The mixture A₃B in a three-dimensional trap, with Coulomb forces

Three bosons A of mass 4 and one particle B of mass 1 move in ℝ³, each with p²/2m + ½mx² (ħ = ω = 1). A pair at distance r has V = 0.25/r for AA and V = 0.5/r for AB. E is the ground-state energy.

Bounds, including those on the pairs' levels, are rounded outwards (lower ones down, upper ones up). The gap and its percentage come from the printed numbers.

The total mass is 12 + 1 = 13. Post's identity makes H − 3/2 a sum of pair terms ½wp² + ½kr² + V, with k = mm′/13 and w = (m + m′)²/(13mm′). Bazley's projection certifies their levels.
pair | number | k | w | √(wk) | first order | level ≥
AA | 3 | 16/13 | 4/13 | 0.6154 | 0.9231 + 0.3989 | 1.2937
AB | 3 | 4/13 | 25/52 | 0.3846 | 0.5769 + 0.5046 | 1.0166
So E ≥ 1.5 + 3 × 1.2937 + 3 × 1.0166 = 8.4309.

The internal kinetic energy of A₃ can be reshared, since any normalized mix of pᵢ − P/N, pⱼ − P′/N′ and two species' relative momentum is conjugate to r, with P and P′ their total momenta. A share s from N bosons of total mass M gives like pairs w = 4s/M, and n unlike pairs √w = Σ√(s(N − 1)²/Mn) + √((M + M′)²/13MM′n). A gives 0.938 (was 12/13) to AA and 0.062 (was 1/13) to AB (0.33 s to optimize).
pair | w, rounded down | √(wk) | first order | level ≥
AA | 0.938 × 1/3 ≥ 0.31266 | 0.6203 | 0.9305 + 0.3973 | 1.3000
AB | [√(0.062 × 1/9) + √(13/36)]² ≥ 0.46775 | 0.3794 | 0.5691 + 0.5081 | 1.0107
Now E ≥ 1.5 + 3 × 1.3000 + 3 × 1.0107 = 8.4321.

From above take exp(−½Σar²), with a = 1 for AA and 0.21 for AB. A pair has ⟨r²⟩ = (3/2)R and ⟨1/r⟩ = 2/√(πR), where R is its resistance in a network of conductances a. Modes within A have stiffness 3 × 1 + 1 × 0.21 = 3.21. Energies are rounded up.
pair | R | (3/4)a(1/m + 1/m′) | (3/4)kR | ⟨V⟩ | all such pairs
AA | 2/3.21 ≈ 0.6231 | 0.3750 | 0.5752 | 0.3574 | 3.9228
AB | (2/3)/3.21 + 1/0.6300 ≈ 1.795 | 0.1969 | 0.4143 | 0.4212 | 3.0972
With the centre of mass, E ≤ 8.5200.

So 8.4321 ≤ E ≤ 8.5200. The gap 0.0879 is 3.8% of the trial state's Σ|⟨V⟩| = 2.34, and resharing gained little. Gaussians of the unrounded widths overshoot the reshared levels by totals of 0.0269 for AA and 0.0607 for AB, leaving 0.0003 for the trial state's extra kinetic energy and rounding.

Scaling every V gives:
V for AB | A's share to AB | Post | reshared | upper
0.1/r | 0.072 | 6.528 | 6.528 | 6.534
2/r | 0.067 | 13.911 | 13.912 | 14.676